Seven quantum particles joined as a network of 16 bonds: bounds from springs

Seven distinguishable particles of mass 1, except that number 6 has mass 10, move in the three-dimensional continuum at zero total momentum. They are bonded along 12, 14, 15, 16, 17, 24, 25, 26, 27, 34, 35, 36, 45, 47, 57, 67, and H = Σpᵢ²/2mᵢ + Σ_bonds v(r), with ħ = 1. Bound the ground-state energy E for v = √r and v = r.

Bounds are rounded outwards (lower ones down, upper ones up), and the constants in their formulas in the safe direction. Percentages come from the printed numbers.

If the kinetic energy is at least Σap², with each p conjugate to its bond, then E is at least the sum of the lowest levels e(a) of ap² + v. The naive split divides each particle's 1/2m equally among its bonds. Any springs kr²/2 on the bonds give a split that wastes nothing: if their ground state has ⟨r²⟩ = (3/2)D on a bond, then a = kD²/2 and p = Σₗ⟨rₗ·r⟩pₗ/⟨r²⟩ (optimized Hall–Post). In the tables D, a and e are rounded down in turn, and sums count each bond of a row. For k = 1 the normal modes' z = ω² solve (z − 1)(z − 3)(z − 6)³(5z − 32) = 0, and are 1, 3, 6, 6, 6, 6.40, so Σω = ΣD ≈ 12.61.
bonds | naive a | D | a
12, 17, 27 | 1/10 + 1/10 = 1/5 | 0.81649 | 0.33332
14, 15, 24, 25, 47, 57 | 1/10 + 1/10 = 1/5 | 0.82646 | 0.34151
16, 26, 67 | 1/10 + 1/80 = 9/80 | 0.59860 | 0.17916
34, 35 | 1/6 + 1/10 = 4/15 | 0.93919 | 0.44103
36 | 1/6 + 1/80 = 43/240 | 0.71134 | 0.25300
45 | 1/10 + 1/10 = 1/5 | 0.81649 | 0.33332

For v = √r, scaling gives e(a) ≥ 1.83339 a^(1/5). The best springs obey k ∝ 1/D^(3/4), solved by iteration (0.07 s) and rounded.
bond | naive e | e at k = 1 | tuned k | D | a | e
12 (×3) | 1.328 | 1.47172 | 0.77 | 0.91192 | 0.32016 | 1.45991
14 (×6) | 1.328 | 1.47888 | 0.75 | 0.94511 | 0.33496 | 1.47317
16 (×3) | 1.184 | 1.29987 | 1 | 0.63909 | 0.20421 | 1.33435
34 (×2) | 1.407 | 1.55649 | 0.66 | 1.11325 | 0.40897 | 1.53318
36 | 1.299 | 1.39276 | 0.84 | 0.80700 | 0.27352 | 1.41466
45 | 1.328 | 1.47172 | 0.74 | 0.95454 | 0.33712 | 1.47506
Summing over bonds gives E ≥ 20.945 (naive), 23.16551 (k = 1) and 23.17788 (tuned k). Parabolas α + 0.345 kr²/2 that touch v lie above it, so envelope theory gives Σα + (3/2)Σω ≤ 14.717 + 16.696 × √0.345, and E ≤ 24.524. A Gaussian with variances sD has ⟨H⟩ ≤ 4.1740/s + 19.141 s^(1/4), so E ≤ 23.282 at s = 0.896. Write it as exp(−ρ²/4s). Any function of this hyperradius ρ sees at most −0.92756∇² + 9.3910 √ρ in 18 dimensions, the operator that reproduces those terms, so E ≤ 23.260.
Thus 23.17788 ≤ E ≤ 23.260. Relative to the best upper bound, the three splits fall short by 10%, 0.41% and 0.35%, and the envelope misses by 5.4%. Tuning the springs closes 13% of the gap left at k = 1.

For v = r, scaling gives e(a) ≥ 2.3381 a^(1/3). The best springs obey k ∝ 1/√D, solved by iteration (0.06 s) and rounded.
bond | naive e | e at k = 1 | tuned k | D | a | e
12 (×3) | 1.367 | 1.62112 | 0.84 | 0.87874 | 0.32431 | 1.60638
14 (×6) | 1.367 | 1.63429 | 0.83 | 0.90148 | 0.33725 | 1.62747
16 (×3) | 1.128 | 1.31808 | 1 | 0.62498 | 0.19530 | 1.35653
34 (×2) | 1.504 | 1.77972 | 0.77 | 1.04577 | 0.42104 | 1.75241
36 | 1.318 | 1.47877 | 0.9 | 0.76928 | 0.26630 | 1.50425
45 | 1.367 | 1.62112 | 0.83 | 0.90166 | 0.33739 | 1.62769
Summing over bonds gives E ≥ 21.380 (naive), 25.28267 (k = 1) and 25.29031 (tuned k). Parabolas α + 1.05 kr²/2 that touch v lie above it, so envelope theory gives Σα + (3/2)Σω ≤ 8.912 + 17.446 × √1.05, and E ≤ 26.789. A Gaussian with variances sD has ⟨H⟩ ≤ 4.3613/s + 23.542 √s, so E ≤ 25.364 at s = 0.516. Functions of its hyperradius see at most −0.96918∇² + 5.6265 ρ in 18 dimensions, so E ≤ 25.348.
Thus 25.29031 ≤ E ≤ 25.348. Relative to the best upper bound, the three splits fall short by 16%, 0.26% and 0.23%, and the envelope misses by 5.7%. Tuning the springs closes 12% of the gap left at k = 1.